Raising a lower bound with T1 and T2 operators, a few at a time: 6 electrons in 5 orbitals of FeCN⁻

FeCN⁻. It lies along z. We keep 6 electrons in 5 localized RHF/def2-SVP orbitals, and freeze the other 34. Filled in the mean field: 1 = dx²−y²(Fe), 2 = dxz(Fe), 3 = s(Fe). Empty: 4 = dxy(Fe), 5 = dz²(Fe).

Let a_p and b_p remove an up and a down electron from orbital p, and E_pq = a_p†a_q + b_p†b_q. Then H = Σ h_pq E_pq + ½ Σ (pq|rs) (E_pq E_rs − δ_qr E_ps) is defined by these rounded integrals, with h_pq = h_qp and (pq|rs) = (qp|rs) = (rs|pq). Any others are set to zero. That can drop small repulsion integrals, apart from their mean field, which we add to h. With that and the rounding, this H is only a model of the active space. Energies are in millihartree.
h11 = −3575, h22 = −3547, h33 = −1619, h44 = −3526, h55 = −3311, h13 = −8, h15 = 43, h35 = 302
(11|11) = 910, (11|22) = 833, (11|33) = 327, (11|44) = 857, (11|55) = 790, (22|22) = 895, (22|33) = 326, (22|44) = 820, (22|55) = 814, (33|33) = 252, (33|44) = 326, (33|55) = 321, (44|44) = 881, (44|55) = 777, (55|55) = 829
(12|12) = 35, (13|13) = 6, (14|14) = 19, (15|15) = 37, (23|23) = 5, (24|24) = 34, (25|25) = 23, (34|34) = 7, (35|35) = 17, (45|45) = 36
(11|35) = −74, (22|13) = 4, (22|15) = −17, (22|35) = −76, (33|35) = −9, (44|35) = −73, (55|35) = −77
(12|25) = 9, (13|15) = −6, (23|25) = −2, (34|45) = −6

E₀ is the lowest energy of this finite-basis H for 6 electrons with total spin 0. ⟨H⟩ is linear in the moments γ_pq = ⟨E_pq⟩ and Γ(pq|rs) = ⟨E_pq E_rs⟩ − δ_qr γ_ps, the spin-free one- and two-electron reduced density matrices (RDMs). As H is real, we can take the state to be real, with γ_pq = γ_qp and Γ(pq|rs) = Γ(rs|pq) = Γ(qp|sr). Minimizing ⟨H⟩ over all values of the moments that meet a chosen set of necessary conditions is a semidefinite program, and gives a lower bound (the variational 2-RDM method, or bootstrap).

Our operators are the excitations E_pq, the triplet excitations M_pq = √6 b_p†a_q, the singlet pairs S_pq = b_q a_p + b_p a_q, the triplet pairs T_pq = √6 a_q a_p, the hole pairs S† and T†, and c_p = √2 a_p and c†. The square roots only clear fractions. Averaging a state over all directions of its spin leaves γ and Γ unchanged, so we always do so, for trial states too. Then γ and Γ determine the averages of our operators' products, through ⟨a_p†a_q⟩ = γ_pq/2, ⟨a_p†b_r†b_s a_q⟩ = [2Γ(pq|rs) + Γ(ps|rq)]/6 and ⟨a_p†a_r†a_s a_q⟩ = [Γ(pq|rs) − Γ(ps|rq)]/6, and the same with a and b exchanged.

The N-representability conditions that we impose are:
- Sum rules, two for the number of electrons and one for the total spin: Σ γ_pp = 6, Σ_r Γ(pq|rr) = 5γ_pq and Σ_r Γ(pr|rq) = −γ_pq.
- The square O†O has ⟨O†O⟩ ≥ 0 for every real combination O of the operators in a chosen basis, so that their moment matrix ⟨A†B⟩ is positive semidefinite. It has a block for each type of operator, and the constant 1 counts as type E. Complete blocks give the P (S, T), Q (S†, T†) and G (E, M) conditions.

For a cubic operator O, the three-body terms cancel in the anticommutator {O†, O} = O†O + OO†, which we take as its square. So ⟨{O†, O}⟩ ≥ 0 is one more condition on the same moments (Erdahl). Cubic operators in the basis get blocks of their own, with entries ⟨{A†, B}⟩. The blocks Ec and Ma hold the products E_pq c_r (spin 1/2) and M_pq a_r (spin 3/2), and if complete they give the T2 condition. Sc and Ta hold S_pq c_r (spin 1/2) and T_pq a_r (spin 3/2), and give T1. Not all are independent, as S_pq c_r + S_qr c_p + S_rp c_q = 0.

This H is small enough to diagonalize, so we do that first. To make a trial state, we take the main kets of the exact lowest state, and optimize and round their amplitudes. This trial state, which we don't normalize, gives an upper bound. In its kets, pq creates the singlet pair a_p†b_q† + a_q†b_p†, and pp creates a_p†b_p†.
ψ = 100|11 22 33⟩ − 52|22 33 44⟩ − 11|11 33 44⟩ − 9|11 33 55⟩ + 7|33 44 55⟩ + 5|15 33 44⟩ − 5|22 33 55⟩ − 2|11 22 55⟩ − 2|15 22 33⟩ + |22 44 55⟩
Its energy is U ≈ −9590.854, and its correlation energy, counted from its first ket, is 17.9. The orbitals hold 1.57, 1.95, 2.00, 0.45 and 0.03 electrons. By the gap we mean U minus the lower bound, and by a gain or loss a rise or fall of the lower bound. We also use E₀ to judge our progress and decide when to stop.

We start with every linear and quadratic operator in the basis. The bound is then −9597.32.

At each step we look for single operators or small groups that would rule out the current minimizer, and shortlist them, mainly by cheap estimates that use ψ. We try each candidate by solving again, and keep the one that raises the bound most per operator. Those that we show or work through are picked afterwards: the winner, and a sample that favours large gains and violations. Choices are made before rounding, and ties or very near ties are broken arbitrarily. Gains, losses and computed bounds follow from the rounded gaps, so a very small gain or loss shows as zero. Moments, matrix entries, weights and other diagnostics are each rounded from unrounded values, so they can disagree in the last digits, or show as zero when small. Numbers are computed in floating point unless they are called proved. Proved bounds are rounded outwards, and the windows between them come from the printed numbers, as do percentages. By the minimizer we mean the optimal moments, taken near their analytic centre if they aren't unique.

The dual solution is a certificate: it writes ⟨H⟩ as the bound plus nonnegative terms, such as weighted squares. A term's slack is its value in ψ, so the slacks add up to the gap and show where the bound, or ψ, falls short. In a tight certificate, an operator's square can therefore have a large weight only if the operator nearly annihilates ψ. A certificate's split into squares isn't unique, so squares that we quote in different places can come from different splits.

Step 1. The gap is 6.47. We try 22 candidates, and show 11.
Slack in each block or other part of the certificate, leaving out any that rounds to zero: E 2.5, M 2.6, S 0.8, S† 0.4, T† 0.2.
(a) The minimizer has Γ(24|24) = −0.62 (−0.18 in ψ; coefficient 34 in ⟨H⟩, counting every term with this moment), Γ(22|22) = 1.74 (1.95 in ψ), γ55 = 0.20 (0.03 in ψ), γ22 = 1.746, γ44 = 0.31, Γ(22|55) = 0.00, Γ(44|44) = 0.29 and Γ(44|55) = 0.37. For O = S22c5 + 0.3 S44c5,
⟨{O†, O}⟩ = [8 − 8γ22 − 4γ55 + 4Γ(22|22) + 4Γ(22|55)] + 0.09[8 − 8γ44 − 4γ55 + 4Γ(44|44) + 4Γ(44|55)] + 2.4Γ(24|24) = 0.19 + 0.66 − 1.49 = −0.64, against 0.24 in ψ.
Adding S22c5 and S44c5 gains 1.53, though neither helps alone.
(b) The minimizer has Γ(11|22) = 3.37 (3.07 in ψ), Γ(11|44) = 0.15, Γ(12|21) = −1.68, Γ(14|41) = −0.03, Γ(22|44) = 0.12 and Γ(24|42) = −0.07. For O = M21a4 − 0.3 M41a2,
⟨{O†, O}⟩ = [3γ22 − 2Γ(11|22) + Γ(11|44) − Γ(12|21) − Γ(14|41) − 2Γ(22|44) − Γ(24|42)] + 0.09[3γ44 + Γ(11|22) − 2Γ(11|44) − Γ(12|21) − Γ(14|41) − 2Γ(22|44) − Γ(24|42)] + 1.8Γ(24|24) = 0.19 + 0.50 − 1.12 = −0.43, against 0.18 in ψ.
Adding M21a4 and M41a2 gains 1.54, though neither helps alone.
Gains from other candidates: E24c5 and E42c5 → 1.14; M12a5 and M51a2 → 0.67; M12a5, M51a2 and M52a5 → 1.79; M21a2 → 0.05; M24a5 and M42a5 → 0.82; M41a4 → 0.07; S22c1 and S44c1 → 0.82; S24c5 → 0.05; S45c2 → 0.06.
We keep M21a4 and M41a2. To see why M21a4 and M41a2 go together, note that M21a4|11 33 44⟩ = −M41a2|11 22 33⟩. These kets have amplitudes −11 and 100 in ψ, so they cancel in M21a4 − 0.11 M41a2. Its square averages to 0.020 in ψ, against 0.081 for M21a4 alone. The new certificate has M41a2 in the square of M21a4 − 0.23 M41a2, with weight 8.2, and its cross terms with M41a2 supply 12 of the coefficient 34 of Γ(24|24) in ⟨H⟩.

Step 2. The gap is 4.93. We try 24 candidates, and show 6.
(a) The minimizer has γ22 = 1.78 (1.95 in ψ) and Γ(12|12) = −0.05 (0.09 in ψ; coefficient 35 in ⟨H⟩). For A = M21a4, B = M12a4 and C = M41a2,
⟨{A†, A}⟩ = 3γ22 − 2Γ(11|22) + Γ(11|44) − Γ(12|21) − Γ(14|41) − 2Γ(22|44) − Γ(24|42) = 0.24
⟨{A†, B}⟩ = −3Γ(12|12) = 0.16, ⟨{B†, B}⟩ = 3γ11 − 2Γ(11|22) − 2Γ(11|44) − Γ(12|21) − Γ(14|41) + Γ(22|44) − Γ(24|42) = 1.03
⟨{A†, C}⟩ = −3Γ(24|24) = 1.02, ⟨{B†, C}⟩ = 3Γ(14|14) = −1.14, ⟨{C†, C}⟩ = 3γ44 + Γ(11|22) − 2Γ(11|44) − Γ(12|21) − Γ(14|41) − 2Γ(22|44) − Γ(24|42) = 4.36
So O = A − 0.4B − 0.3C has ⟨{O†, O}⟩ = −0.22, against 0.030 in ψ.
Adding M12a4 gains 1.46.
(b) The minimizer has Γ(22|22) = 1.78 (1.95 in ψ) and γ55 = 0.14 (0.03 in ψ). For A = S22c5, B = S11c5 and C = S44c5,
⟨{A†, A}⟩ = 8 − 8γ22 − 4γ55 + 4Γ(22|22) + 4Γ(22|55) = 0.32
⟨{A†, B}⟩ = 4Γ(12|12) = −0.22, ⟨{B†, B}⟩ = 8 − 8γ11 − 4γ55 + 4Γ(11|11) + 4Γ(11|55) = 1.38
⟨{A†, C}⟩ = 4Γ(24|24) = −1.36, ⟨{B†, C}⟩ = 4Γ(14|14) = −1.51, ⟨{C†, C}⟩ = 8 − 8γ44 − 4γ55 + 4Γ(44|44) + 4Γ(44|55) = 5.82
So O = A + 0.4B + 0.3C has ⟨{O†, O}⟩ = −0.29, against 0.043 in ψ.
Adding S11c5, S22c5 and S44c5 gains 1.43, though none of them helps alone.
Gains from other candidates: M12a5 and M52a5 → 0.22; M41a4 → 0.21; M52a4 → 0.37; S24c5 → 0.07.
We keep M12a4, which takes two electrons from dxz(Fe) and dxy(Fe) and puts one into dx²−y²(Fe).

In tables, O combines the new operators, and perhaps some already in the basis, so that its square has a negative average at the minimizer.

Step 3. The gap is 3.47. We try 22 candidates, and show 8.
Slack by part: E 1.43, M 0.82, S 0.53, S† 0.29, T† 0.01, Ma 0.39.
Terms with most slack, taking at most one from each block: the square of E15 − 0.56 E22 − 0.55 E55 + 0.78 + … with weight 19 has 1.0; the square of S55 + 0.36 S44 + 0.26 S11 + 0.23 S15 + … with weight 26 has 0.5.
The minimizer has Γ(55|55) = 0.09 (0.02 in ψ). For A = M51a5,
⟨{A†, A}⟩ = 3γ55 − Γ(11|55) − 2Γ(15|51) − 3Γ(55|55) = −0.054
So O = A has ⟨{O†, O}⟩ = −0.054, against 0 in ψ.
Adding M51a5 gains 0.39.
Other candidates:
add | O | ⟨{O†, O}⟩ | in ψ | gain
M21a2 | M21a2 | −0.037 | 0 | 0.06
M41a4 | M41a4 | −0.085 | 0 | 0.29
M41a4, M44a5, M51a5 | M41a4 − 0.8 M51a5 + 0.4 M44a5 | −0.29 | 0 | 0.69
M52a4 | M21a4 − 0.3 M52a4 − 0.2 M41a2 | −0.11 | 0.10 | 0.84
S24c5 | S24c5 | −0.063 | 0.0003 | 0.11
S24c5, S45c2 | S45c2 − 0.9 S24c5 | −0.23 | 0.001 | 0.66
S45c2 | S45c2 | −0.079 | 0.0003 | 0.64
We keep M52a4, which takes two electrons from dxz(Fe) and dxy(Fe) and puts one into dz²(Fe). The new certificate has M52a4 in the square of M21a4 − 0.3 M12a4 − 0.28 M41a2 − 0.13 M52a4, with weight 16, and its cross terms with M52a4 supply 13 of the coefficient 18 of Γ(12|52) in ⟨H⟩.

Step 4. The gap is 2.626. We try 22 candidates, and show 9.
(a) The minimizer has Γ(22|44) = 0.61 (0.83 in ψ) and Γ(45|54) = −0.08 (−0.01 in ψ; coefficient 36 in ⟨H⟩). For A = S45c2,
⟨{A†, A}⟩ = 4 − 2γ22 − 2γ44 − 2γ55 + Γ(22|44) + Γ(22|55) + 2Γ(44|55) + 2Γ(45|54) = −0.064
So O = A has ⟨{O†, O}⟩ = −0.064, against 0.0003 in ψ.
Adding S45c2 gains 0.445.
(b) The minimizer has γ22 = 1.85 (1.95 in ψ). For A = M21a2,
⟨{A†, A}⟩ = 3γ22 − Γ(11|22) − 2Γ(12|21) − 3Γ(22|22) = −0.033
So O = A has ⟨{O†, O}⟩ = −0.033, against 0 in ψ.
Adding M21a2 gains 0.084.
(c) The minimizer has Γ(45|54) = −0.08 (−0.01 in ψ; coefficient 36 in ⟨H⟩) and Γ(11|44) = 0.24 (0.04 in ψ). For A = M41a4, B = M51a5 and C = M44a5,
⟨{A†, A}⟩ = 3γ44 − Γ(11|44) − 2Γ(14|41) − 3Γ(44|44) = −0.06
⟨{A†, B}⟩ = −Γ(44|55) − 2Γ(45|54) = 0.04, ⟨{B†, B}⟩ = 3γ55 − Γ(11|55) − 2Γ(15|51) − 3Γ(55|55) = −0.05
⟨{A†, C}⟩ = 2Γ(14|45) + Γ(15|44) = −0.09, ⟨{B†, C}⟩ = −2Γ(14|45) − Γ(15|44) = 0.09, ⟨{C†, C}⟩ = 3γ44 − 3Γ(44|44) − Γ(44|55) − 2Γ(45|54) = 0.32
So O = A − 0.9B + 0.4C has ⟨{O†, O}⟩ = −0.26, against 0 in ψ.
Adding M41a4, M44a5 and M51a5 gains 0.492, and separately they gain 0.239, 0.000 and 0.310.
Gains from other candidates: M14a5, M51a4 and M54a5 → 0.596; M24a5 → 0.196; M41a4 → 0.239; M42a5 → 0.684; M51a5 → 0.310; S25c4 → 0.196.
We keep M42a5, which takes two electrons from dxz(Fe) and dz²(Fe) and puts one into dxy(Fe). Since M42a5 takes an electron from the nearly empty dz²(Fe), and its adjoint puts an electron into the nearly full dxz(Fe), both nearly annihilate ψ, and its square averages to only 0.082 there. The new certificate has M42a5 in the square of M21a4 − 0.33 M42a5 − 0.33 M12a4 − 0.29 M41a2 + …, with weight 15, and its cross terms with M42a5 supply 2.9 of the coefficient 18 of Γ(12|25) in ⟨H⟩.

Step 5. The gap is 1.942. We try 22 candidates, and show 10.
Slack by part: E 0.91, M 0.27, S 0.42, S† 0.11, T† 0.01, Ma 0.22.
Terms with most slack: the square of E15 − 0.59 E22 − 0.57 E55 + 1.01 + … with weight 21 has 0.66; the square of S55 + 0.34 S44 + 0.23 S11 + 0.18 S15 + … with weight 33 has 0.40.
(a) The minimizer has γ15 = −0.07 (−0.03 in ψ; coefficient 86 in ⟨H⟩) and Γ(55|55) = 0.07 (0.02 in ψ). For A = M52a5 and B = M12a5,
⟨{A†, A}⟩ = 3γ55 − Γ(22|55) − 2Γ(25|52) − 3Γ(55|55) = 0.03
⟨{A†, B}⟩ = 3γ15 − Γ(12|25) − 2Γ(15|22) − 3Γ(15|55) = −0.112, ⟨{B†, B}⟩ = 3γ11 − 2Γ(11|22) − 2Γ(11|55) − Γ(12|21) − Γ(15|51) + Γ(22|55) − Γ(25|52) = 0.08
So O = A + 0.8B has ⟨{O†, O}⟩ = −0.10, against 0.009 in ψ.
Adding M12a5 and M52a5 gains 0.515, though neither helps alone.
(b) The minimizer has Γ(22|44) = 0.59 (0.83 in ψ) and Γ(45|54) = −0.07 (−0.01 in ψ; coefficient 36 in ⟨H⟩). For A = S45c2,
⟨{A†, A}⟩ = 4 − 2γ22 − 2γ44 − 2γ55 + Γ(22|44) + Γ(22|55) + 2Γ(44|55) + 2Γ(45|54) = −0.061
So O = A has ⟨{O†, O}⟩ = −0.061, against 0.0003 in ψ.
Adding S45c2 gains 0.218.
(c) The minimizer has Γ(45|54) = −0.065 (−0.01 in ψ; coefficient 36 in ⟨H⟩), Γ(15|44) = −0.104 (−0.01 in ψ; coefficient 0 in ⟨H⟩), Γ(55|55) = 0.066 (0.02 in ψ), γ55 = 0.074, Γ(11|44) = 0.22, Γ(11|55) = 0.06, Γ(14|45) = 0.02, Γ(15|55) = 0.002 and Γ(44|55) = 0.092. For O = E54c5 + 0.4 E54c1 + 0.4 E55c4,
⟨{O†, O}⟩ = [2γ55 + Γ(44|55) + 2Γ(45|54) − Γ(55|55)] + 0.16[2γ55 + Γ(11|44) − Γ(11|55) + 2Γ(45|54)] + 0.16[2γ55 + 2Γ(55|55)] + 0.8[Γ(15|44) − Γ(15|55)] − 0.8[γ55 + Γ(55|55)] + 0.32[Γ(14|45) − Γ(15|55)] = 0.044 + 0.028 + 0.045 − 0.085 − 0.112 + 0.006 = −0.074, against 0.0040 in ψ.
Adding E54c1, E54c5 and E55c4 gains 0.335, though none of them helps alone.
Gains from other candidates: M12a5, M51a2 and M52a5 → 0.665; M14a5, M51a4 and M54a5 → 0.414; M41a4 → 0.210; M41a4 and M51a5 → 0.248; S24c1, S24c5 and S45c2 → 0.263; S24c5 and S45c2 → 0.236; S25c4 → 0.178.
We keep M12a5 and M52a5. Since M12a5 takes an electron from the nearly empty dz²(Fe), and its adjoint puts an electron into the nearly full dxz(Fe), both nearly annihilate ψ, and its square averages to only 0.068 there. The new certificate has M12a5 in the square of M52a5 + 0.51 M12a5, with weight 15, and its cross terms with M12a5 supply −31 of the coefficient −34 of Γ(15|22) in ⟨H⟩.

Step 6. The gap is 1.427. We try 25 candidates, and show 7.
Slack by part: E 0.31, M 0.43, S 0.31, S† 0.11, T† 0.02, Ma 0.25.
Terms with most slack: the square of M11 + 0.96 M44 + 0.77 M15 + 0.75 M33 + … with weight 8.9 has 0.35; the square of S55 + 0.29 S44 + 0.27 S15 + 0.21 S11 + … with weight 37 has 0.24; the square of M21a4 − 0.4 M42a5 − 0.33 M12a4 − 0.28 M41a2 + … with weight 16 has 0.24.
(a) The minimizer has Γ(11|22) = 3.37 (3.07 in ψ) and Γ(15|22) = −0.01 (−0.06 in ψ; coefficient −34 in ⟨H⟩). For A = M52a5, B = M12a5 and C = M51a2,
⟨{A†, A}⟩ = 3γ55 − Γ(22|55) − 2Γ(25|52) − 3Γ(55|55) = 0.037
⟨{A†, B}⟩ = 3γ15 − Γ(12|25) − 2Γ(15|22) − 3Γ(15|55) = −0.072, ⟨{B†, B}⟩ = 3γ11 − 2Γ(11|22) − 2Γ(11|55) − Γ(12|21) − Γ(15|51) + Γ(22|55) − Γ(25|52) = 0.140
⟨{A†, C}⟩ = Γ(12|25) − Γ(15|22) + 3Γ(15|55) = −0.01, ⟨{B†, C}⟩ = 3Γ(15|15) = −0.70, ⟨{C†, C}⟩ = 3γ55 + Γ(11|22) − 2Γ(11|55) − Γ(12|21) − Γ(15|51) − 2Γ(22|55) − Γ(25|52) = 5.18
So O = A + 0.9B + 0.1C has ⟨{O†, O}⟩ = −0.055, against 0.034 in ψ.
Adding M51a2 gains 0.150.
(b) The minimizer has γ44 = 0.30 (0.45 in ψ) and Γ(24|42) = −0.19 (−0.41 in ψ; coefficient 34 in ⟨H⟩). For A = M42a5, B = M12a4, C = M41a2 and D = M24a5,
⟨{A†, A}⟩ = 3γ44 − 2Γ(22|44) + Γ(22|55) − Γ(24|42) − Γ(25|52) − 2Γ(44|55) − Γ(45|54) = 0.224
⟨{A†, B}⟩ = −3Γ(14|54) = −0.081, ⟨{B†, B}⟩ = 3γ11 − 2Γ(11|22) − 2Γ(11|44) − Γ(12|21) − Γ(14|41) + Γ(22|44) − Γ(24|42) = 0.492
⟨{A†, C}⟩ = Γ(12|25) + Γ(14|45) − Γ(15|22) + 2Γ(15|44) = −0.136, ⟨{B†, C}⟩ = 3Γ(14|14) = −1.42, ⟨{C†, C}⟩ = 3γ44 + Γ(11|22) − 2Γ(11|44) − Γ(12|21) − Γ(14|41) − 2Γ(22|44) − Γ(24|42) = 5.17
⟨{A†, D}⟩ = −3Γ(24|24) = 0.95, ⟨{B†, D}⟩ = 3Γ(12|52) = −0.06, ⟨{C†, D}⟩ = 0, ⟨{D†, D}⟩ = 3γ22 − 2Γ(22|44) − 2Γ(22|55) − Γ(24|42) − Γ(25|52) + Γ(44|55) − Γ(45|54) = 5.23
So O = A + 0.8B + 0.2C − 0.17D has ⟨{O†, O}⟩ = −0.048, against 0.22 in ψ.
Adding M24a5 gains 0.154.
Gains from other candidates: M21a2 → 0.045; M51a5 → 0.007; S12c4 and S25c4 → 0.111; S24c5 → 0.023; S25c4 → 0.068.
We keep M24a5, which takes two electrons from dxy(Fe) and dz²(Fe) and puts one into dxz(Fe). Note that (M42a5)†|11 33 44⟩ = −(M24a5)†|11 22 33⟩. These kets have amplitudes −11 and 100 in ψ, so they cancel in the adjoint of M42a5 − 0.11 M24a5. Its square averages to 0.022 in ψ, against 0.082 for M42a5 alone. The new certificate has M24a5 in the square of M21a4 − 0.58 M42a5 − 0.36 M12a4 + 0.04 M24a5 + …, with weight 14.

Step 7. The gap is 1.273. We try 25 candidates, and show 8.
(a) The minimizer has Γ(12|25) = −0.04 (0.03 in ψ; coefficient 18 in ⟨H⟩) and Γ(55|55) = 0.07 (0.02 in ψ). For A = E52c5, B = E12c5 and C = E55c2,
⟨{A†, A}⟩ = 2γ55 + Γ(22|55) + 2Γ(25|52) − Γ(55|55) = 0.068
⟨{A†, B}⟩ = 2γ15 + 2Γ(12|25) − Γ(15|55) = −0.099, ⟨{B†, B}⟩ = 2γ11 − Γ(11|55) + 2Γ(12|21) + Γ(22|55) = 0.15
⟨{A†, C}⟩ = −γ55 − Γ(55|55) = −0.140, ⟨{B†, C}⟩ = −γ15 − Γ(12|25) − Γ(15|55) = 0.06, ⟨{C†, C}⟩ = 2γ55 + 2Γ(55|55) = 0.28
So O = A + 0.4B + 0.4C has ⟨{O†, O}⟩ = −0.035, against 0.0040 in ψ.
Adding E12c5, E52c5 and E55c2 gains 0.225, though none of them helps alone.
(b) The minimizer has Γ(11|22) = 3.35 (3.07 in ψ) and Γ(15|22) = 0.04 (−0.06 in ψ; coefficient −34 in ⟨H⟩). For A = M12a5, B = M52a5 and C = M51a2,
⟨{A†, A}⟩ = 3γ11 − 2Γ(11|22) − 2Γ(11|55) − Γ(12|21) − Γ(15|51) + Γ(22|55) − Γ(25|52) = 0.112
⟨{A†, B}⟩ = 3γ15 − Γ(12|25) − 2Γ(15|22) − 3Γ(15|55) = −0.054, ⟨{B†, B}⟩ = 3γ55 − Γ(22|55) − 2Γ(25|52) − 3Γ(55|55) = 0.026
⟨{A†, C}⟩ = 3Γ(15|15) = −0.69, ⟨{B†, C}⟩ = Γ(12|25) − Γ(15|22) + 3Γ(15|55) = −0.09, ⟨{C†, C}⟩ = 3γ55 + Γ(11|22) − 2Γ(11|55) − Γ(12|21) − Γ(15|51) − 2Γ(22|55) − Γ(25|52) = 5.14
So O = A + B + 0.1C has ⟨{O†, O}⟩ = −0.075, against 0.036 in ψ.
Adding M51a2 gains 0.281.
(c) The minimizer has Γ(22|44) = 0.40 (0.83 in ψ). For A = S25c4 and B = S12c4,
⟨{A†, A}⟩ = 4 − 2γ22 − 2γ44 − 2γ55 + Γ(22|44) + 2Γ(22|55) + 2Γ(25|52) + Γ(44|55) = −0.020
⟨{A†, B}⟩ = −2γ15 + 2Γ(12|25) + 2Γ(15|22) + Γ(15|44) = −0.066, ⟨{B†, B}⟩ = 4 − 2γ11 − 2γ22 − 2γ44 + 2Γ(11|22) + Γ(11|44) + 2Γ(12|21) + Γ(22|44) = 0.07
So O = A + 0.5B has ⟨{O†, O}⟩ = −0.069, against 0.0003 in ψ.
Adding S12c4 and S25c4 gains 0.236, and separately they gain 0.000 and 0.063.
Gains from other candidates: M21a2 → 0.066; M21a2 and M22a5 → 0.175; M32a4 → 0.006; M51a5 → 0.017; S45c2 → 0.030.
We keep M51a2, which takes two electrons from dx²−y²(Fe) and dxz(Fe) and puts one into dz²(Fe). The new certificate has M51a2 in the square of M52a5 + 0.52 M12a5 + 0.03 M51a2, with weight 17.

Step 8. The gap is 0.992. We try 22 candidates, and show 10.
Slack by part: E 0.14, M 0.24, S 0.34, S† 0.08, T† 0.03, Ma 0.16.
Terms with most slack: the square of S55 + 0.34 S15 + 0.29 S44 + 0.21 S11 + … with weight 37 has 0.27; the square of M11 + 0.98 M44 + 0.72 M15 + 0.62 M55 + … with weight 10 has 0.21.
(a) The minimizer has γ22 = 1.91 (1.95 in ψ) and Γ(11|22) = 3.22 (3.07 in ψ). For A = M21a2, B = M22a5 and C = M51a5,
⟨{A†, A}⟩ = 3γ22 − Γ(11|22) − 2Γ(12|21) − 3Γ(22|22) = −0.02
⟨{A†, B}⟩ = 2Γ(12|25) + Γ(15|22) = −0.041, ⟨{B†, B}⟩ = 3γ22 − 3Γ(22|22) − Γ(22|55) − 2Γ(25|52) = 0.03
⟨{A†, C}⟩ = −Γ(22|55) − 2Γ(25|52) = 0.00, ⟨{B†, C}⟩ = −2Γ(12|25) − Γ(15|22) = 0.04, ⟨{C†, C}⟩ = 3γ55 − Γ(11|55) − 2Γ(15|51) − 3Γ(55|55) = 0.00
So O = A + 0.8B − 0.6C has ⟨{O†, O}⟩ = −0.10, against 0 in ψ.
Adding M21a2, M22a5 and M51a5 gains 0.254, and separately they gain 0.038, 0.000 and 0.000.
(b) The minimizer has Γ(22|44) = 0.61 (0.83 in ψ). For A = S24c5,
⟨{A†, A}⟩ = 4 − 2γ22 − 2γ44 − 2γ55 + 2Γ(22|44) + Γ(22|55) + 2Γ(24|42) + Γ(44|55) = −0.025
So O = A has ⟨{O†, O}⟩ = −0.025, against 0.0003 in ψ.
Adding S24c5 gains 0.036.
(c) The minimizer has Γ(22|44) = 0.61 (0.83 in ψ). For A = S25c4 and B = S12c4,
⟨{A†, A}⟩ = 4 − 2γ22 − 2γ44 − 2γ55 + Γ(22|44) + 2Γ(22|55) + 2Γ(25|52) + Γ(44|55) = −0.006
⟨{A†, B}⟩ = −2γ15 + 2Γ(12|25) + 2Γ(15|22) + Γ(15|44) = −0.065, ⟨{B†, B}⟩ = 4 − 2γ11 − 2γ22 − 2γ44 + 2Γ(11|22) + Γ(11|44) + 2Γ(12|21) + Γ(22|44) = 0.07
So O = A + 0.6B has ⟨{O†, O}⟩ = −0.059, against 0.0003 in ψ.
Adding S12c4 and S25c4 gains 0.155, and separately they gain 0.000 and 0.009.
Gains from other candidates: M11a2 → 0.006; M21a2 → 0.038; M21a2 and M22a5 → 0.139; M21a5 → 0.010; M32a3 → 0.019; M41a4 → 0.032; M52a3 → 0.020.
We keep M21a2, M22a5 and M51a5.

Step 9. The gap is 0.738. We try 28 candidates, and show 10.
Terms with most slack: the square of S55 + 0.37 S15 + 0.26 S44 + 0.19 S11 + … with weight 42 has 0.25; the square of M15 + 0.82 M44 + 0.81 M11 − 0.56 M31 + … with weight 2.7 has 0.11.
add | O | ⟨{O†, O}⟩ | in ψ | gain
M11a2 | M52a5 + 0.9 M12a5 + 0.8 M11a2 + 0.05 M51a2 | −0.0090 | 0.0082 | 0.006
M11a3 | M51a5 − 0.8 M21a2 − 0.8 M22a5 + 0.2 M11a3 | −0.00086 | 0.00053 | 0.003
M13a5 | M51a5 − 0.8 M21a2 − 0.8 M22a5 − 0.2 M13a5 | −0.00088 | 0.0014 | 0.004
M21a5 | M52a5 + 0.6 M12a5 + 0.04 M21a5 + 0.03 M51a2 | −0.0011 | 0.0029 | 0.004
M23a5 | M52a5 + 0.5 M12a5 − 0.2 M23a5 + 0.03 M51a2 | −0.0030 | 0.0059 | 0.033
M31a3 | M51a5 − 0.6 M22a5 + 0.6 M31a3 − 0.5 M21a2 | −0.0014 | 0 | 0.005
M32a3 | M52a5 + 0.7 M32a3 + 0.5 M12a5 + 0.03 M51a2 | −0.0038 | 0.0030 | 0.033
M52a3 | M52a5 + 0.5 M12a5 + 0.03 M51a2 + 0.02 M52a3 | −0.0019 | 0.0054 | 0.025
S15c2, S44c2, S55c2 | S15c2 − 0.5 S55c2 + 0.07 S44c2 | −0.010 | 0.0081 | 0.007
S25c1, S55c2 | S25c1 + 0.2 S55c2 | −0.0040 | 0.0014 | 0.004
We keep M23a5, which takes two electrons from s(Fe) and dz²(Fe) and puts one into dxz(Fe). The new certificate has M23a5 in the square of M52a5 + 0.52 M12a5 − 0.08 M23a5 + 0.03 M51a2, with weight 18.

With 13 operators added, the bound is −9591.559 and the gap is 0.705. We stop here, after trying two more steps and undoing them, because they gain little per operator. The first one's best candidate, M32a5, would gain only 0.009. Adding many operators at once and pruning them gives no better small group.

Gains from completing one block: Ec → 0.433; Ma → 0.075; Sc → 0.083; Ta → 0.000.
Completing every cubic block would leave a gap of 0.269.

To see which of the first 8 choices still matter, we take each out of the final basis in turn:
operators | gain when added | loss if removed now
M21a4, M41a2 | 1.54 | 2.39
M12a4 | 1.46 | 2.36
M52a4 | 0.84 | 0.689
M42a5 | 0.684 | 0.792
M12a5, M52a5 | 0.515 | 0.632
M24a5 | 0.154 | 0.451
M51a2 | 0.281 | 0.191
M21a2, M22a5, M51a5 | 0.254 | 0.275

The sum-of-squares certificate for the conditions that we chose, rounded to rational numbers and verified in exact arithmetic, proves E₀ ≥ −9591.559. These are some of its main squares:
weight | operator | slack
130 | S33† + 0.24 S35† + … | 0.01
42 | S55 + 0.37 S15 + 0.26 S44 + 0.19 S11 + … | 0.25
28 | S35† − 0.22 S11† − 0.14 S22† − 0.12 S13† + … | 0.06
7.2 | M55 + 0.92 M11 + 0.77 M44 + 0.54 M33 + … | 0.01
18 | M52a5 + 0.52 M12a5 − 0.08 M23a5 + 0.03 M51a2 | 0.06
12 | M21a4 − 0.73 M42a5 − 0.36 M12a4 − 0.29 M41a2 + … | 0.06
Note that M12a4|22 33 44⟩ = M41a2|11 22 33⟩. These kets have amplitudes −52 and 100 in ψ, so they cancel in M12a4 + 0.52 M41a2. Its square averages to 0.017 in ψ, against 1.3 for M12a4 alone.

With the trial state, we have proved −9591.559 ≤ E₀ ≤ −9590.854, a window of 0.705, or 3.9% of ψ's correlation energy. Our earlier diagonalization gave E₀ ≈ −9590.955, so the lower bound is off by 0.604 and the upper by 0.101.